A ladder of bounds on the lowest ¹A₁, ³A₁ and ³B₂ levels of LiH₂³⁺ (isosceles triangle with apex angle 30°, R = 1.25 bohr)

Two electrons move in the continuum around fixed nuclei: H(1) and H(2) are each a distance R from Li, at an angle of 30°, where R = 1.25. In atomic units Ĥ = h₁ + h₂ + 1/r₁₂, with h = −∇²/2 − 1/r_H(1) − 3/r_Li − 1/r_H(2). Energies omit the nuclear repulsion, 1/0.647 + 2·3/1.25 ≈ 6.35. The point group is C2v, with H(1) at (0, 0.32, −0.72), Li at (0, 0, 0.48) and H(2) at (0, −0.32, −0.72). In each of the sectors ¹A₁ (totally symmetric), ³A₁ and ³B₂ (transforming like y), the levels are E₀ ≤ E₁ ≤ …, with each multiplet counted once. Enclose E₀.

Bounds are rounded outwards (lower ones and ρ down, upper ones up). Percentage gaps come from the printed numbers.

The simplest bound unites the centres. With the hydrogen-like g_A = −∇²/2 − 5/r_A, h = (1/5)g_H(1) + (3/5)g_Li + (1/5)g_H(2), so dropping the repulsion and filling each g's shells gives at least −25 for singlets (1s²) and −15.625 for triplets (1s 2s). The states of h below −0.59 are counted by the eigenvalues above 1 of its Birman–Schwinger kernel. Expanding that in 1950 Sturmians, with a bound on the rest, shows that eigenvalue number 31 is at most 0.958, so there are only 30: 13×a₁ + 7×b₂ + 7×b₁ + 3×a₂. Gaussian orbitals |i⟩ approximate those, and 4×a₁ + 2×b₂ + 2×b₁ + a₂ more allow for correlation. Bounds on their residuals prove h ≥ Σ eᵢ|i⟩⟨i| − 0.59(1 − P), where P projects on all 39. These are the main ones used below, with their radius about the centre of charge, their mean inverse distance from each kind of centre (which shows where they sit) and their e:

orbital | √⟨r²⟩ | ⟨1/r_H(1)⟩ | ⟨1/r_Li⟩ | e
1a₁ | 0.713 | 0.87 | 2.93 | −6.158
2a₁ | 1.09 | 1.57 | 1.05 | −3.610
1b₂ | 1.40 | 0.83 | 0.87 | −2.491
3a₁ | 2.0 | 0.51 | 0.84 | −2.046
4a₁ | 2.1 | 0.70 | 0.67 | −1.560
2b₂ | 2.1 | 0.63 | 0.60 | −1.470
5a₁ | 2.6 | 0.58 | 0.51 | −1.452
3b₂ | 3.1 | 0.42 | 0.44 | −1.193
4b₂ | 4.3 | 0.34 | 0.33 | −0.812

¹A₁ has 17·18/2 (a₁⊗a₁) + 9·10/2 (b₂⊗b₂) + 9·10/2 (b₁⊗b₁) + 4·5/2 (a₂⊗a₂) = 253 configurations. ³A₁ has 17·16/2 (a₁⊗a₁) + 9·8/2 (b₂⊗b₂) + 9·8/2 (b₁⊗b₁) + 4·3/2 (a₂⊗a₂) = 214 configurations. ³B₂ has 17·9 (a₁⊗b₂) + 9·4 (b₁⊗a₂) = 189 configurations. Without repulsion a configuration has its bare energy, the sum of its e. A state with an electron outside P is only known to lie above −6.158 − 0.59 = −6.748, a ceiling on every bound from these orbitals. Bazley's projection restores part of the repulsion: by Cauchy–Schwarz, 1/r₁₂ is at least the operator that is (Q r₁₂ Q)⁻¹ on a set Q of configurations and 0 elsewhere, so that replacement lowers every level.

Alone in Q, a configuration is lifted by 1/⟨r₁₂⟩, which is less than its true ⟨1/r₁₂⟩, while the others stay at their bare energies. The lowest few are:

sector | configuration | bare | ⟨r₁₂⟩ | bare + 1/⟨r₁₂⟩ | ⟨1/r₁₂⟩
¹A₁ | (1a₁)² | −6.158 − 6.158 = −12.316 | 0.7510 | −10.98 | 1.83
¹A₁ | 1a₁ 2a₁ | −6.158 − 3.610 = −9.768 | 1.264 | −8.98 | 1.08
¹A₁ | 1a₁ 3a₁ | −6.158 − 2.046 = −8.204 | 1.746 | −7.63 | 0.800
¹A₁ | 1a₁ 4a₁ | −6.158 − 1.560 = −7.718 | 2.105 | −7.24 | 0.666
³A₁ | 1a₁ 2a₁ | −6.158 − 3.610 = −9.768 | 1.437 | −9.07 | 0.794
³A₁ | 1a₁ 3a₁ | −6.158 − 2.046 = −8.204 | 1.794 | −7.65 | 0.660
³A₁ | 1a₁ 4a₁ | −6.158 − 1.560 = −7.718 | 2.134 | −7.25 | 0.585
³A₁ | 1a₁ 5a₁ | −6.158 − 1.452 = −7.610 | 2.529 | −7.21 | 0.474
³B₂ | 1a₁ 1b₂ | −6.158 − 2.491 = −8.649 | 1.512 | −7.99 | 0.779
³B₂ | 1a₁ 2b₂ | −6.158 − 1.470 = −7.628 | 2.092 | −7.15 | 0.573
³B₂ | 1a₁ 3b₂ | −6.158 − 1.193 = −7.351 | 3.015 | −7.02 | 0.413
³B₂ | 1a₁ 4b₂ | −6.158 − 0.812 = −6.970 | 3.982 | −6.72 | 0.318

With Q made of all configurations of the lowest orbitals (43 s in all), each sector's first two levels are bounded as follows:

orbitals | size of Q in ¹A₁ | E₀ ≥ | E₁ ≥ | size of Q in ³A₁ | E₀ ≥ | E₁ ≥ | size of Q in ³B₂ | E₀ ≥ | E₁ ≥
1 | 1 | −10.985 | −9.768 | 0 | −9.768 | −8.204 | 0 | −8.649 | −7.628
2 | 3 | −10.950 | −8.925 | 1 | −9.073 | −8.204 | 0 | −8.649 | −7.628
3 | 4 | −10.947 | −8.923 | 1 | −9.073 | −8.204 | 2 | −7.987 | −7.628
4 | 5 | −10.944 | −8.923 | 1 | −9.073 | −8.204 | 2 | −7.987 | −7.628
6 | 12 | −10.913 | −8.899 | 6 | −9.054 | −7.642 | 4 | −7.981 | −7.628
9 | 21 | −10.909 | −8.888 | 12 | −9.048 | −7.640 | 10 | −7.976 | −7.351
13 | 34 | −10.906 | −8.887 | 21 | −9.048 | −7.638 | 21 | −7.961 | −7.141
30 | 153 | −10.893 | −8.876 | 123 | −9.041 | −7.620 | 112 | −7.954 | −7.130
34 | 198 | −10.876 | −8.850 | 164 | −9.028 | −7.618 | 144 | −7.950 | −7.119
39 | 253 | −10.774 | −8.799 | 214 | −9.007 | −7.596 | 189 | −7.924 | −7.117

For a normalized ψ of K symmetrized correlated Gaussians, λ = ⟨Ĥ⟩ is an upper bound and r = (Ĥ − λ)ψ is the residual. If λ < ρ ≤ E₁, then (Ĥ − E₀)(Ĥ − ρ) ≥ 0, which gives Temple's E₀ ≥ λ − ‖r‖²/(ρ − λ). Even with half its kinetic energy, h is certified to stay above −11.1. So with T the electrons' kinetic energy and any s > 0, Ĥ + c ≥ (T + s)/2 for c = 22.2 + s/2. Dividing the product by Ĥ + c discounts the residual's short wavelengths, and gives the weighted bound E₀ ≥ λ − μ(ρ + c)/(ρ − λ) for a certified μ ≥ 2⟨r|(T + s)⁻¹|r⟩. Both norms are rounded up far enough to cover the rounding of λ.

¹A₁ has ρ = −8.799, s = 5 and c = 24.7:

K | λ | ‖r‖² | μ | Temple's bound | weighted bound | seconds
4 | −10.554 | 25.4 | 0.186 | −25.1 | −12.240 | 0.3
8 | −10.628 | 13.4 | 0.0491 | −17.96 | −11.055 | 0.5
16 | −10.6489 | 8.12 | 0.00972 | −15.04 | −10.7325 | 1
32 | −10.65256 | 3.14 | 0.00104 | −12.35 | −10.66149 | 2.4
64 | −10.652943 | 1.14 | 8.83×10⁻⁵ | −11.268 | −10.653701 | 6.9
128 | −10.6529748 | 0.428 | 6.96×10⁻⁶ | −10.884 | −10.6530345 | 22
256 | −10.65297699 | 0.278 | 1.08×10⁻⁶ | −10.803 | −10.65298626 | 81

In the last row ρ − λ = 1.85397699, so the weighted bound subtracts 1.08×10⁻⁶·15.901/1.85397699 ≤ 0.00000927.

³A₁ has ρ = −7.596, s = 5 and c = 24.7:

K | λ | ‖r‖² | μ | Temple's bound | weighted bound | seconds
4 | −8.895 | 18.6 | 0.138 | −23.3 | −10.713 | 0.3
8 | −8.963 | 12.0 | 0.0532 | −17.75 | −9.629 | 0.5
16 | −8.987 | 5.84 | 0.0112 | −13.19 | −9.125 | 1.4
32 | −8.9922 | 3.16 | 0.00146 | −11.26 | −9.0101 | 2.8
64 | −8.99286 | 0.936 | 0.000149 | −9.663 | −8.99469 | 7.1
128 | −8.992918 | 0.446 | 1.27×10⁻⁵ | −9.313 | −8.993074 | 24
256 | −8.9929227 | 0.232 | 1.93×10⁻⁶ | −9.160 | −8.9929464 | 83

In the last row ρ − λ = 1.3969227, so the weighted bound subtracts 1.93×10⁻⁶·17.104/1.3969227 ≤ 0.0000237.

³B₂ has ρ = −7.117, s = 5 and c = 24.7:

K | λ | ‖r‖² | μ | Temple's bound | weighted bound | seconds
4 | −7.828 | 15.7 | 0.118 | −30.0 | −10.747 | 0.3
8 | −7.887 | 10.1 | 0.0429 | −21.1 | −8.867 | 0.7
16 | −7.905 | 5.32 | 0.00985 | −14.66 | −8.125 | 1.5
32 | −7.9101 | 2.72 | 0.00186 | −11.34 | −7.9514 | 2.8
64 | −7.91082 | 1.11 | 0.000254 | −9.31 | −7.91645 | 6.5
128 | −7.91090 | 0.526 | 4.68×10⁻⁵ | −8.574 | −7.91194 | 19
256 | −7.910923 | 0.253 | 1.09×10⁻⁵ | −8.230 | −7.911165 | 71

In the last row ρ − λ = 0.793923, so the weighted bound subtracts 1.09×10⁻⁵·17.583/0.793923 ≤ 0.000242.

Here are the lower bounds together. In brackets is each one's gap to the best upper bound, relative to the ionization energy (the ion's ground energy, from a separate trial function, less this level's upper bound: −6.156 + 10.652 = 4.496 for ¹A₁, −6.156 + 8.992 = 2.836 for ³A₁, −6.156 + 7.910 = 1.754 for ³B₂).

method | ¹A₁ | ³A₁ | ³B₂
united centres | −25 (319%) | −15.625 (234%) | −15.625 (440%)
bare | −12.316 (37%) | −9.768 (27%) | −8.649 (42%)
Bazley, one configuration | −10.985 (7.4%) | −9.073 (2.8%) | −7.988 (4.4%)
Bazley, 39 orbitals | −10.774 (2.7%) | −9.007 (0.50%) | −7.924 (0.75%)
Temple | −10.803 (3.3%) | −9.160 (5.9%) | −8.230 (18%)
weighted | −10.65298626 (0.00021%) | −8.9929464 (0.00084%) | −7.911165 (0.014%)
E₀ ∈ | [−10.65298626, −10.65297699] | [−8.9929464, −8.9929227] | [−7.911165, −7.910923]

³A₁ − ¹A₁ is in [1.66003059, 1.66006356], and the first row whose bound on ³A₁ proves that order is "bare". ³B₂ − ¹A₁ is in [2.74181199, 2.74206326], and the first row whose bound on ³B₂ proves that order is "bare". Adding at least 6.345 for the centres puts ¹A₁ above −4.308, at least 2.914 above separated ground-state Li⁺ + H⁺ + H⁺ (at most −(3 − 5/16)² ≤ −7.222, by a screened 1s² trial function). Adding at least 6.345 for the centres puts ³A₁ above −2.648, at least 2.352 above separated ground-state Li²⁺ + H + H⁺ (−9/2 − 1/2 = −5). The lowest triplet is ³A₁, as the same methods give ³B₂ ≥ −7.911165, ³B₁ ≥ −7.838 and ³A₂ ≥ −7.004. The last trial functions have these means, which are not bounds (Σ runs over the electrons, and equivalent centres are averaged):

state | kinetic energy | r₁₂ | 1/r₁₂ | Σ1/r_H(1) | Σ1/r_Li
¹A₁ | 7.029 | 0.902 | 1.494 | 1.842 | 5.164
³A₁ | 6.733 | 1.52 | 0.747 | 2.404 | 3.888
³B₂ | 5.662 | 1.70 | 0.691 | 1.659 | 3.648